Four estimates tested against bounds for atoms coupled to cavities on a graph of six sites and nine bonds

The bonds ⟨ij⟩ are 1–2, 1–3, 2–4, 2–5, 3–4, 3–5, 4–5, 4–6, 5–6. N bosonic excitations hop by −Σ t(bᵢ†bⱼ + bⱼ†bᵢ). On sites 1 and 6 a two-level atom holds at most one, at energy δ, and elsewhere a cavity holds any number, at energy 0. On which side of the lowest eigenvalue E₀ do the usual estimates from three moments of a state φ fall?
  (a) N = 2; t = 1; δ = −1; φ is built from a configuration of lowest energy
  (b) N = 2; t = 3; δ = −2; φ is built from a configuration of lowest energy

Bounds are rounded outwards (lower ones down, upper ones up), while estimates and Ritz values are rounded to the nearest. Percentages come from the rounded numbers as printed.

(a) Use the symmetric wavefunction ψ of the N positions, labelled by the sites' occupations. A hop from a site with n bosons then carries a factor n. No off-diagonal element is positive, so by Perron–Frobenius some ground state is nonnegative and has every symmetry. Up to the site permutations (2 3) and (4 5), the amplitudes (with their weights) are ψ₁ on 110000 (4), ψ₂ on 100100 (4), ψ₃ on 100001 (2), ψ₄ on 020000 (2), ψ₅ on 011000 (2), ψ₆ on 010100 (8), ψ₇ on 010001 (4), ψ₈ on 000200 (2), ψ₉ on 000110 (2), ψ₁₀ on 000101 (4). The weight w counts the configurations that share an amplitude, times N!/Π nᵢ!. H is symmetric for the squared norm Σ wψ², and ⟨H⟩ = Σ wψ(Hψ)/Σ wψ². On the amplitudes, H acts as
  (Hψ)₁ = −ψ₁ − 2ψ₂ − ψ₄ − ψ₅
  (Hψ)₂ = −2ψ₁ − 2ψ₂ − ψ₃ − 2ψ₆
  (Hψ)₃ = −2ψ₂ − 2ψ₃ − 2ψ₇
  (Hψ)₄ = −2ψ₁ − 4ψ₆
  (Hψ)₅ = −2ψ₁ − 4ψ₆
  (Hψ)₆ = −ψ₂ − ψ₄ − ψ₅ − ψ₆ − ψ₇ − ψ₈ − ψ₉
  (Hψ)₇ = −ψ₃ − 2ψ₆ − ψ₇ − 2ψ₁₀
  (Hψ)₈ = −4ψ₆ − 2ψ₉ − 2ψ₁₀
  (Hψ)₉ = −4ψ₆ − 2ψ₈ − 2ψ₁₀
  (Hψ)₁₀ = −2ψ₇ − ψ₈ − ψ₉ − 2ψ₁₀

φ = (0, 0, 1, 0, 0, 0, 0, 0, 0, 0) has Hφ = (0, −1, −2, 0, 0, 0, −1, 0, 0, 0) and H²φ = (2, 4, 8, 0, 0, 2, 3, 0, 0, 2). Its means of H, H² and H³ are −4/2, 16/2, −60/2, so its energy is η = −2, with variance σ² = 4 and third central moment κ = 2. In the span of φ and Hφ, the Ritz values are η + y ± √(y² + σ²) with y = κ/(2σ²), here −7/4 ± √(1/16 + 4) ≈ −3.766, 0.266, and φ's squared overlap with the lower state is p = [1 + y/√(y² + σ²)]/2 ≈ 0.562.

For any positive ψ, the lowest level is a weighted average of the entry-by-entry ratios Hψ/ψ, as the overlap of ψ with that nonnegative ground state shows. So the least ratio is a lower bound (Barta), while ⟨H⟩ is an upper bound. ψ = (27, 39, 33, 37, 37, 47, 37, 58, 58, 41) gives Hψ = (−179, −259, −218, −242, −242, −313, −246, −386, −386, −272), with ratios of about −6.63, −6.64, −6.61, −6.54, −6.54, −6.66, −6.65, −6.66, −6.66, −6.63. The least gives E₀ ≥ −313/47 ≥ −6.6596, and ⟨H⟩ = (−19332 − 40404 − 14388 − 17908 − 17908 − 117688 − 36408 − 44776 − 44776 − 44608)/(2916 + 6084 + 2178 + 2738 + 2738 + 17672 + 5476 + 6728 + 6728 + 6724) ≤ −6.6385.

Hence −6.6596 ≤ E₀ ≤ −6.6385, a gap of 0.45% of the trial energy's depth below the best unsymmetrized configuration (at −2). Numerically (uncertified) E₀ ≈ −6.6388, so the lower bound has 99% of the slack.

Set against that enclosure, the estimates from φ (with the Ritz values and p unrounded) are
  Weinstein, η − σ: −4.000, above E₀
  Temple, η − σ²/(β − η) with the upper Ritz value for β: −3.766, above E₀
  Davidson, which multiplies the lower Ritz value's gain on η by 2 − p: −4.539, above E₀
  connected moments, η − σ⁴/κ: −10.000, below E₀
Temple's formula has returned the lower Ritz value, an upper bound: it needs a β that is at most the second level. Weinstein's interval η ± σ always holds some level, but here not the lowest.

(b) Now
  (Hψ)₁ = −2ψ₁ − 6ψ₂ − 3ψ₄ − 3ψ₅
  (Hψ)₂ = −6ψ₁ − 5ψ₂ − 3ψ₃ − 6ψ₆
  (Hψ)₃ = −6ψ₂ − 4ψ₃ − 6ψ₇
  (Hψ)₄ = −6ψ₁ − 12ψ₆
  (Hψ)₅ = −6ψ₁ − 12ψ₆
  (Hψ)₆ = −3ψ₂ − 3ψ₄ − 3ψ₅ − 3ψ₆ − 3ψ₇ − 3ψ₈ − 3ψ₉
  (Hψ)₇ = −3ψ₃ − 6ψ₆ − 2ψ₇ − 6ψ₁₀
  (Hψ)₈ = −12ψ₆ − 6ψ₉ − 6ψ₁₀
  (Hψ)₉ = −12ψ₆ − 6ψ₈ − 6ψ₁₀
  (Hψ)₁₀ = −6ψ₇ − 3ψ₈ − 3ψ₉ − 5ψ₁₀

φ = (0, 0, 1, 0, 0, 0, 0, 0, 0, 0) has Hφ = (0, −3, −4, 0, 0, 0, −3, 0, 0, 0) and H²φ = (18, 27, 52, 0, 0, 18, 18, 0, 0, 18). Its means of H, H² and H³ are −8/2, 104/2, −956/2, so η = −4, with σ² = 36 and κ = 18. The Ritz values are −15/4 ± √(1/16 + 36) ≈ −9.755, 2.255, and p ≈ 0.521.

ψ = (21, 30, 23, 31, 31, 40, 29, 50, 50, 33) gives Hψ = (−408, −585, −446, −606, −606, −783, −565, −978, −978, −639), with ratios of about −19.43, −19.5, −19.39, −19.55, −19.55, −19.575, −19.48, −19.56, −19.56, −19.36. The least gives E₀ ≥ −19.575, and ⟨H⟩ = (−34272 − 70200 − 20516 − 37572 − 37572 − 250560 − 65540 − 97800 − 97800 − 84348)/(1764 + 3600 + 1058 + 1922 + 1922 + 12800 + 3364 + 5000 + 5000 + 4356) ≤ −19.5209.

Hence −19.575 ≤ E₀ ≤ −19.5209, a gap of 0.35% of the trial energy's depth below the best unsymmetrized configuration (at −4). Numerically E₀ ≈ −19.5213, so the lower bound has over 99% of the slack.

Set against that enclosure, the estimates from φ (with the Ritz values and p unrounded) are
  Weinstein: −10.000, above E₀
  Temple: −9.755, above E₀
  Davidson: −12.513, above E₀
  connected moments: −76.000, below E₀